Two-dimensional LiB⁷⁺ at a bond length of 0.4: a lower bound from the local energy, built term by term

An electron moves in the xz plane around two fixed nuclei on the z axis: A, of charge 5, at z = −0.2, and B, of charge 3, at z = 0.2. The boron nucleus is A, not B. The electron's distances are a from A and b from B. E is the ground-state energy. In atomic units, without the constant Coulomb energy between A and B,
  H = −∇²/2 + V, with V = −5/a − 3/b.
A large variational calculation gives E ≈ −57.8870 (computed), and the continuum starts at 0. The task is to prove a lower bound without a basis set.

The configurations are |a − b| ≤ 0.4 ≤ a + b. Let c = (a² + b² − 0.16)/(2ab), the cosine of the angle between the directions to A and B. The lowest state is unique and has no nodes, so it is a function of a and b. With Δ = ∇²,
  |∇a|² = 1, |∇b|² = 1, ∇a·∇b = c, Δa = 1/a, Δb = 1/b.

The local energy of φ = exp(−S) is
  W = Hφ/φ = V + ΔS/2 − |∇S|²/2.
For any state ψ of this form, integration by parts gives ⟨ψ|H − W|ψ⟩ = ∫|∇ψ − ψ∇φ/φ|²/2 ≥ 0, so E ≥ inf W (Barta's inequality). Here S must be finite inside the region. It may have cusps, but no kink across a line, which would add a delta function to W. W is concave in the coefficients of S, so optimizing them is a convex problem with one constraint for each configuration, and only a few constraints are active. Adding a multiple of f to S changes W at the rate Δf/2 − ∇S·∇f. It can raise the best bound by at most its coefficient times the sum of these rates, weighted by the active constraints' Lagrange multipliers. Limits are for ε → 0⁺. Where W diverges, the constraint is that its leading coefficient is not negative, and the rates are those of that coefficient. The rates use the printed coefficients. Multipliers and optimized values are only computed. The multipliers add up to 1, apart from those where W diverges, and negligible ones are left out. “Proved” means that W ≥ the bound, with its denominators cleared, was verified rigorously for all configurations by Bernstein subdivision. Proved bounds are rounded down, and the gaps and their percentages come from the bounds and E as printed.

Start with S = αa + βb, for which
  W = (α − 10)/(2a) + (β − 6)/(2b) − α²/2 − β²/2 − αβc.
With β = 6 and α = 10, E ≥ −128 is proved, which leaves a gap of 70 to the computed E.
At the optimum, the active constraints are:
  (1) a = 0.1, b = 0.5 (on the axis, on the side of A): W = −α²/2 − αβ − β²/2 + 5α + β − 56, multiplier 1
  (2) a = 0.4 + ε, b = ε (at B): εW → β/2 − 3, multiplier 30
  (3) a = ε, b = 0.4 + ε (at A): εW → α/2 − 5, multiplier 22
Constraint (1) lies on a = b − 0.4, where
  W = (β − 6)/(2b) − (α + β)²/2 + 5(α − 10)/(2(5b − 2)).

Each new term comes from a scan of simple ones, with constants sized from the variational wave function. Every candidate in turn is added, with all the coefficients roughly optimized, and one is picked by how much of the gap it closes, with a penalty for a long Δf. The other candidates shown are sampled afterwards, favouring those that gain, but leaving out any that beat it or nearly tie. Pairs of the candidates shown are tried too, though some may be skipped. A pair is kept only if it looks clearly better than those tried that include the term picked and have no tiny coefficient. The search also tries dropping a term that it added earlier, or changing any constant in it. These tries are reported only when they are adopted.

Round 1. About 50 candidates are tried for a term γf, including these:
  f = b²/(0.5 + b), Δf = 4/(0.5 + b) − 5b/(0.5 + b)² + 2b²/(0.5 + b)³.
  f = ln(0.5 + b²), Δf = 8/(1 + 2b²)².
  f = (a − b)²/(0.3 + (a − b)²), Δf = 24(6 − 135a² + 270ab − 135b² + 250a⁴ − 1000a³b + 1500a²b² − 1000ab³ + 250b⁴)/(5ab(3 + 10a² − 20ab + 10b²)³).
  f = a/(a + b), Δf = −4(a − b)/(25ab(a + b)³).
  f = ln(0.7 + a − b), Δf = 1/(a(0.7 + a − b)) − 1/(b(0.7 + a − b)) + 2(c − 1)/(0.7 + a − b)².
  f = ln(0.9 − a + b), Δf = −1/(a(0.9 − a + b)) + 1/(b(0.9 − a + b)) + 2(c − 1)/(0.9 − a + b)².
With all the coefficients optimized again:
  f | rates at (1), (2), (3) | weighted sum | best γ | bound
  b²/(0.5 + b) | −11, 0, 0 | −11 | no gain (meaning under about 1% of what is left to gain)
  ln(0.5 + b²) | −20, 0, 0 | −20 | no gain
  (a − b)²/(0.3 + (a − b)²) | −4.5, −0.57, −0.57 | −34 | −2.4 | −63
  a/(a + b) | −15, −1.3, 1.3 | −25 | no gain
  ln(0.7 + a − b) | 13, −0.45, 1.7 | 37 | 2.1 | −75
  ln(0.9 − a + b) | −3.1, 1, −0.38 | 19 | 4.7 | −60
Keep ln(0.9 − a + b), so that S = αa + βb + γ ln(0.9 − a + b).
With γ = 4.7, β = −3.3 and α = 13.7, E ≥ −60.2 is proved, which leaves a gap of 2.3.
At the optimum, the active constraints are:
  (1) a = 0.049, b = 0.403 (on the side of A): multiplier 0.97
  (2) a = 0.42, b = 0.03 (on the side of B): multiplier 0.03

Round 2. About 45 candidates are tried for a term δf, including these:
  f = ab/(a + b), Δf = −(8ab − 25a⁴ − 25a³b − 25ab³ − 25b⁴)/(25ab(a + b)³).
  f = (a − b)²/(0.1 + (a − b)²), Δf = 8(2 − 85a² + 170ab − 85b² + 250a⁴ − 1000a³b + 1500a²b² − 1000ab³ + 250b⁴)/(5ab(1 + 10a² − 20ab + 10b²)³).
  f = (a − b)², Δf = 8 − 2a/b − 2b/a − 4c.
One more from the sample is left out, because its weighted sum of rates is unreliable.
With all the coefficients optimized again:
  f | rates at (1), (2) | weighted sum | best δ | bound
  ab/(a + b) | −1.6, 4.9 | −1.4 | −0.38 | −59.74
  (a − b)²/(0.1 + (a − b)²) | −5.1, −20 | −5.5 | −0.23 | −58.89
  (a − b)² | 1.3, −11 | 0.93 | 2.2 | −58.63
Keep (a − b)², so that S = αa + βb + γ ln(0.9 − a + b) + δ(a − b)².
With δ = 2.2, γ = 8.8, β = −8.33 and α = 18.55, E ≥ −58.65 is proved, which leaves a gap of 0.76.
At the optimum, the active constraints are:
  (1) a = 0.08, b = 0.372 (on the side of A): multiplier 0.63
  (2) a = 0.026, b = 0.426 (on the axis, on the side of A): multiplier 0.28
  (3) a = 0.39, b = 0.06 (on the side of B): multiplier 0.09

Round 3. About 40 candidates are tried for a term ηf, including these:
  f = (a − b)³, Δf = −3a²/b + 21a + 3b²/a − 21b − 12ac + 12bc.
  f = ln(a + b), Δf = 4/(25ab(a + b)²).
  f = ab, Δf = a/b + b/a + 2c. It makes ε²W → −2η² at a = 1/ε + 0.4, b = 1/ε, so η = 0.
  f = a²/(0.3 + a), Δf = 4/(0.3 + a) − 5a/(0.3 + a)² + 2a²/(0.3 + a)³.
  f = (a − b)²/(0.1 + (a − b)²).
With all the coefficients optimized again:
  f | rates at (1), (2), (3) | weighted sum | best η | bound
  (a − b)³ | −4.01, 8.67, 0.248 | −0.076 | no gain
  ln(a + b) | −3.7, −9.9, −3.7 | −5.4 | −0.064 | −58.32
  a²/(0.3 + a) | 0.30, 4.0, −2.0 | 1.1 | 0.081 | −58.58
  (a − b)²/(0.1 + (a − b)²) | 5.9, −21, −14 | −3.4 | −0.094 | −58.48
Keep ln(a + b), so that S = αa + βb + γ ln(0.9 − a + b) + δ(a − b)² + η ln(a + b).
With η = −0.06, δ = 2.1, γ = 8.54, β = −7.893 and α = 18.4, E ≥ −58.33 is proved, which leaves a gap of 0.44.
At the optimum, the active constraints are:
  (1) a = 0.064, b = 0.464 (on the axis, on the side of A): multiplier 0.36
  (2) a = 0.054, b = 0.346 (between A and B, on the side of A): multiplier 0.36
  (3) a = 0.43, b = 0.1 (on the side of B): multiplier 0.18
  (4) a = 0.12, b = 0.41 (on the side of A): multiplier 0.1
  (5) a = ε, b = 0.4 + ε (at A): εW → α/2 − 5γ/13 − 2δ/5 + 5η/4 − 5, multiplier 5.2
Constraint (2) lies on a = 0.2 + 0.5ℓ, b = 0.2 − 0.5ℓ for some ℓ, where
  W = 4δ + 5(2α + 5η − 20)/(2(2 + 5ℓ)) + 10δℓ/(2 + 5ℓ) − 50γ/((2 + 5ℓ)(9 − 10ℓ)) + 5(2β + 5η − 12)/(2(2 − 5ℓ)) − 10δℓ/(2 − 5ℓ) + 50γ/((2 − 5ℓ)(9 − 10ℓ)) − 200γ/(9 − 10ℓ)² − (α − β + 4δℓ − 20γ/(9 − 10ℓ))²/2.

Round 4. About 40 candidates are tried for a term ζf, including these:
  f = ln(0.03 + (a − b)²), Δf = 16(6 − 275a² + 550ab − 275b²)/(ab(3 + 100a² − 200ab + 100b²)²).
  f = ab. It makes ε²W → −2ζ² at a = 1/ε + 0.4, b = 1/ε, so ζ = 0.
  f = (a − b)⁴, Δf = 4(a − b)³/a − 4(a − b)³/b + 24(1 − c)(a − b)².
  f = a/(a + b).
  f = (a − b)²/(0.03 + (a − b)²), Δf = 48(6 − 675a² + 1350ab − 675b² + 2500a⁴ − 10000a³b + 15000a²b² − 10000ab³ + 2500b⁴)/(ab(3 + 100a² − 200ab + 100b²)³).
  f = (a − b)²/(0.1 + (a − b)²).
With all the coefficients optimized again:
  f | rates at (1), (2), (3), (4), (5) | weighted sum | best ζ | bound
  ln(0.03 + (a − b)²) | −28, 40, −21, 16, −2.1 | −8.8 | −0.036 | −58.15
  (a − b)⁴ | −1.72, 3.16, 0.302, 1.21, −0.128 | 0.028 | no gain
  a/(a + b) | −7.43, −4.24, 4.87, −10.3, 1.25 | 2.1 | no gain
  (a − b)²/(0.03 + (a − b)²) | −4.5, −2.9, −7.3, −1.1, −0.33 | −5.8 | −0.025 | −58.18
  (a − b)²/(0.1 + (a − b)²) | −8.0, 9.3, −7.9, 3.7, −0.59 | −3.7 | −0.091 | −58.17
Keep ln(0.03 + (a − b)²), so that S = αa + βb + γ ln(0.9 − a + b) + δ(a − b)² + η ln(a + b) + ζ ln(0.03 + (a − b)²).
With ζ = −0.036, η = −0.06, δ = 1.45, γ = 6.71, β = −5.8316 and α = 16.32, E ≥ −58.16 is proved, which leaves a gap of 0.27.
At the optimum, the active constraints are:
  (1) a = 0.065, b = 0.465 (on the axis, on the side of A): multiplier 0.553
  (2) a = 0.0565, b = 0.3435 (between A and B, on the side of A): multiplier 0.39
  (3) a = 0.16, b = 0.24 (between A and B, on the side of A): multiplier 0.05
  (4) a = 0.38, b = 0.02 (between A and B, on the side of B): multiplier 0.007
  (5) a = ε, b = 0.4 + ε (at A): εW → α/2 − 5γ/13 − 2δ/5 − 40ζ/19 + 5η/4 − 5, multiplier 3.9

Round 5. About 35 candidates are tried for a term κf, including these:
  f = (a − b)⁶, Δf = 6(a − b)⁵/a − 6(a − b)⁵/b + 60(1 − c)(a − b)⁴.
  f = ln(a² + b²), Δf = 16/(25(a² + b²)²).
  f = a²/(1/200 + a²), Δf = 4/(1/200 + a²) − 12a²/(1/200 + a²)² + 8a⁴/(1/200 + a²)³.
  f = (a − b)⁵, Δf = 5(a − b)⁴/a − 5(a − b)⁴/b + 40(1 − c)(a − b)³.
  f = ab. It makes ε²W → −2κ² at a = 1/ε + 0.4, b = 1/ε, so κ = 0.
  f = ab/(0.01 + ab), Δf = 8(100ab − 1)(2 − 25a² − 25b²)/(ab(1 + 100ab)³).
With all the coefficients optimized again:
  f | rates at (1), (2), (3), (4), (5) | weighted sum | best κ | bound
  (a − b)⁶ | −0.41, 0.54, 0.0028, 0.22, −0.031 | −0.14 | −0.52 | −58.103
  ln(a² + b²) | −43, 67, 62, 20, 0 | 5.6 | no gain
  a²/(1/200 + a²) | −69, −48, −21, −0.26, 0 | −58 | −0.00039 | −58.140
  (a − b)⁵ | 0.85, −1.3, −0.024, 0.035, 0.064 | 0.21 | 0.44 | −58.091
  ab/(0.01 + ab) | −48, −40, −3.0, 27, 20 | 36 | 0.00013 | −58.148
Keep (a − b)⁵, so that S = αa + βb + γ ln(0.9 − a + b) + δ(a − b)² + η ln(a + b) + ζ ln(0.03 + (a − b)²) + κ(a − b)⁵.
With κ = 0.4, ζ = −0.024, η = −0.063, δ = 2.1, γ = 8.03, β = −7.3655 and α = 17.863, E ≥ −58.1 is proved, which leaves a gap of 0.21.

In all, S = 17.863a − 7.3655b + 8.03 ln(0.9 − a + b) + 2.1(a − b)² − 0.063 ln(a + b) − 0.024 ln(0.03 + (a − b)²) + 0.4(a − b)⁵
gives E ≥ −58.1. The gap is 0.30% of the first one, and 0.37% of the binding energy. Optimized, all the terms give −58.09, and leaving out one that was added earlier would give:
  without ln(0.9 − a + b): −59.06
  without (a − b)²: −58.39
  without ln(a + b): −58.41
  without ln(0.03 + (a − b)²): −58.30